Casimir inequalities for the spin-(½, 1, 1) Heisenberg diamond chain with bonds between its nodes

Each cell n ∈ ℤ has spins aₙ, bₙ and cₙ of lengths ½, 1 and 1 (ħ = 1), and

H = Σₙ [2 (aₙ·bₙ + aₙ·cₙ + bₙ·aₙ₊₁ + cₙ·aₙ₊₁) + 3 bₙ·cₙ + 4 aₙ·aₙ₊₁].

Bound the ground-state energy per cell, e, in exact rationals by adding angular momenta.

Bounds are rounded outwards (lower ones down, upper ones up). The gap and percentages come from the printed bounds.

Averaged over n, let x = ⟨aₙ·bₙ + aₙ·cₙ + bₙ·aₙ₊₁ + cₙ·aₙ₊₁⟩/4, y = ⟨bₙ·cₙ⟩ and z = ⟨aₙ·aₙ₊₁⟩, so that e = 8x + 3y + 4z. A block here is two groups of spins, with one coupling inside each and one between them. The pairs in a group of total length A add up to [A(A + 1) − Σs(s + 1)]/2, and groups of lengths A ≥ B have a scalar product in [−B(A + 1), AB]. A block's lowest level, averaged over its images under the lattice's symmetries, is a linear inequality on the means, and a linear program combines these.

Single bonds give x ≥ −1, y ≥ −2 and z ≥ −3/4, so e ≥ −8 − 6 − 3 = −17.

Blocks of three spins:
- (a₁ + b₁ + c₁)² ≥ 3/4 (spin ½ or more) puts its three pairs' sum at or above (3/4 − 3/4 − 2×2)/2, so 2x + y ≥ −2 (the last optimum had −4).
- With a₁ + a₂ of length 0 or 1, b₁·(a₁ + a₂) + 2 a₁·a₂ is at least 0 − 3/2 = −3/2 or −2 + 1/2 = −3/2, so x + z ≥ −3/4 (was −7/4).
- a₂·(a₁ + a₃) ≥ −½×(1 + 1), so z ≥ −1/2 (was −3/4).
Then e = 3(2x + y) + 2(x + z) + 2z ≥ −6 − 3/2 − 1 = −17/2 = −8.5. An optimal point is x = −1/4, y = −3/2, z = −1/2.

Blocks of four spins:
- With a₁ + c₁ + a₂ of length 0, 1 or 2, b₁·(a₁ + c₁ + a₂) + 2 (a₁·c₁ + a₁·a₂ + c₁·a₂) is at least 0 − 7/2 = −7/2, −2 − 3/2 = −7/2 or −3 + 5/2 = −1/2, so 6x + y + 2z ≥ −7/2 (was −4).
Then e = (5/2)(2x + y) + (1/2)(6x + y + 2z) + 3z ≥ −5 − 7/4 − 3/2 = −33/4 = −8.25. An optimal point is x = −1/8, y = −7/4, z = −1/2. Such blocks of five or six gain nothing in x, y and z alone.

Bring in the uncoupled p = ⟨aₙ·bₙ₊₁ + aₙ·cₙ₊₁ + bₙ·aₙ₊₂ + cₙ·aₙ₊₂⟩/4, which must cancel in the end:
- With b₁ + c₁ + a₂ of length ½, 3/2 or 5/2, (a₁ + a₃)·(b₁ + c₁ + a₂) + b₁·c₁ + b₁·a₂ + c₁·a₂ is at least −1 − 2 = −3, −5/2 − 1/2 = −3 or −7/2 + 2 = −3/2, so 4x + y + 2z + 2p ≥ −3.
- With b₂ + c₂ of length 0, 1 or 2, −2 a₁·(b₂ + c₂) + b₂·c₂ is at least 0 − 2 = −2, −1 − 1 = −2 or −2 + 1 = −1, so y − 4p ≥ −2.
Then e = 2(4x + y + 2z + 2p) + (y − 4p) ≥ −6 − 2 = −8. An optimal point is x = 0, y = −2, z = −1/2, p = 0.

All two-group blocks of up to six among seven consecutive spins (ordered a₁, b₁, c₁, a₂, …), with 9 unknowns, stay at −8. The uncoupled p was picked with hindsight, by trying subsets of the means in this program's certificate.

From above, take products of blocks in which two groups at full length are coupled to their least total spin. The projection theorem gives the moments, and a bond between blocks has their product. Periods of 1, 2 and 3 cells were searched.
- Single spins, repeated every two cells: point a₁, c₁, b₂ up and b₁, a₂, c₂ down. Then x = (−4×1/2 + 4×1/2)/8 = 0, y = −1 and z = −1/4, so e ≤ −4.
- Pairs, repeated every two cells: couple a₁ with a₂ to a singlet, so that ⟨a₁·a₂⟩ = −3/4; couple b₁ with c₁ to a singlet, so that ⟨b₁·c₁⟩ = −2; likewise b₂ with c₂. Then x = 0, y = −2 and z = (−3/4 + 0)/2 = −3/8, so e ≤ −15/2 = −7.5.
- Up to four spins: nothing lower was found.

Numerically, locally translation-invariant density matrices on 8 spins certify e ≥ −8.00001 (0.7 s for the best cluster tried), and a matrix-product state of bond dimension 32 certifies e ≤ −7.772 (2 s). The gap between the rational bounds −8 and −15/2 is 0.500, about 6.4% of |e| ≈ 7.772.

The matrix-product state has x = 0.000, y = −2.000, z = −0.443 and p = 0.000 (uncertified). Its excess over −8, which includes its own error, is the sum of each inequality's slack times its multiplier:

inequality | slack | multiplier | product
4x + y + 2z + 2p ≥ −3 | 0.114 | 2 | 0.228
y − 4p ≥ −2 | 0.000 | 1 | 0.000

These products, from the rounded means, add up to 0.228.

With coupling J on the z bonds, e = 8x + 3y + Jz. Keep to coupled pairs. Other blocks then matter too:
- a₁·a₂ ≤ ½×½, so z ≤ 1/4.

J | optimal x, y, z | e ≥
0 to 1 | −1/2, −1, 1/4 | −7 + (1/4)J
1 to 12 | −1/8, −7/4, −1/2 | −25/4 − (1/2)J